The best order of 6 unequal screened charges in a linear harmonic trap

6 classical particles move on the x axis: 4 of kind A (charge q = 1, trap energy 0.5x² − 0.5x) and 2 of kind B (charge q = 3, trap energy 1.5x² − 0.6x). A pair at distance r adds qq′ exp(−r)/r. Find the order in the ground state, and enclose its energy E₀.

Bounds, including the cost of other orders, are rounded outwards (lower ones down, upper ones up), and the closest rival's energy down and its slack up. Percentages come from the printed bounds.

In a fixed order each pair energy is convex in x′ − x, so it lies above its tangent at trial positions, a constant force qq′ e⁻ʳ(1 + r)/r². The particles then decouple. With G the net force on one from the others and the linear term, minimizing kx²/2 − Gx, where k = q, gives E ≥ E_trial − Σ (kx − G)²/(2k) for that whole order. Take BBAAAA at −1.25, −0.02, 0.83, 1.41, 2.02, 2.73. For each later particle, a row gives the distance, the pair energy and the force on that particle.
B₁ | 1.23, 2.138726, 3.8775 | 2.08, 0.180188, 0.2668 | 2.66, 0.078889, 0.1085 | 3.27, 0.034868, 0.0455 | 3.98, 0.014085, 0.0176
B₂ | 0.85, 1.508523, 3.2833 | 1.43, 0.502047, 0.8531 | 2.04, 0.191219, 0.285 | 2.75, 0.069739, 0.0951
A₃ | 0.58, 0.965342, 2.6297 | 1.19, 0.255648, 0.4705 | 1.9, 0.07872, 0.1202
A₄ | 0.61, 0.890739, 2.351 | 1.32, 0.202375, 0.3557
A₅ | 0.71, 0.692457, 1.6677
particle | G | kx | slack
B₁ | −3.7159 | −3.75 | 0.00019
B₂ | −0.039 | −0.06 | 7.4×10⁻⁵
A₃ | 0.8297 | 0.83 | 4.5×10⁻⁸
A₄ | 1.3846 | 1.41 | 0.00032
A₅ | 1.9843 | 2.02 | 0.00064
A₆ | 2.7563 | 2.73 | 0.00035
The rows' pair energies sum to 2.446756 + 2.271528 + 1.29971 + 1.093114 + 0.692457, and the trap adds 6.716500. The minimum for BBAAAA is therefore in [14.5184, 14.5201].

trial for BBAAAA | lower | upper | gap/E₀
equal spacing 0.8 from −1, matched to the equilibrium | −12 | 17 | 200%
equilibrium rounded to 0.1 | 14.15 | 14.55 | 2.8%
equilibrium rounded to 0.01 | 14.5184 | 14.5201 | 0.012%
equilibrium rounded to 0.001 | 14.51976 | 14.51989 | 0.00090%

The closest rival, ABBAAA, taken at −1.78, −0.74, 0.43, 1.31, 1.94, 2.66, has the unbalanced forces 0.033, −0.032, −0.006, −0.011, −0.025, 0.04, so it can't go below its energy less its slack, 14.667 − 0.002 = 14.665. Certifying all 15 orders at their equilibria, in interval arithmetic, took 0.03 s.
rank | order | spacings | E, at least
1 | BBAAAA | 1.23, 0.85, 0.58, 0.61, 0.71 | 14.51987
2 | ABBAAA | 1.03, 1.17, 0.88, 0.63, 0.73 | 14.666
3 | BABAAA | 0.91, 0.83, 0.87, 0.63, 0.72 | 14.793
4 | ABABAA | 1.03, 0.86, 0.82, 0.94, 0.75 | 15.129
5 | AABBAA | 0.71, 0.88, 1.15, 0.95, 0.75 | 15.274
6 | BAABAA | 0.88, 0.56, 0.80, 0.93, 0.74 | 15.342
7 | ABAABA | 1.02, 0.84, 0.55, 0.81, 1.09 | 15.91
8 | AABABA | 0.71, 0.88, 0.84, 0.83, 1.10 | 15.96
9 | BAAABA | 0.88, 0.55, 0.53, 0.80, 1.08 | 16.15
10 | AAABBA | 0.70, 0.60, 0.82, 1.15, 1.11 | 16.31
11 | ABAAAB | 1.02, 0.83, 0.54, 0.54, 0.83 | 17.04
12 | AABAAB | 0.71, 0.88, 0.82, 0.55, 0.84 | 17.07
13 | BAAAAB | 0.87, 0.54, 0.52, 0.53, 0.82 | 17.30
14 | AAABAB | 0.69, 0.60, 0.81, 0.84, 0.86 | 17.33
15 | AAAABB | 0.69, 0.58, 0.55, 0.78, 1.18 | 17.84
The first equilibrium's energy is at most 14.51988. So 14.51987 ≤ E₀ ≤ 14.51988, and the ground state is BBAAAA. Any other order costs at least 0.14 more, about 0.96% of E₀.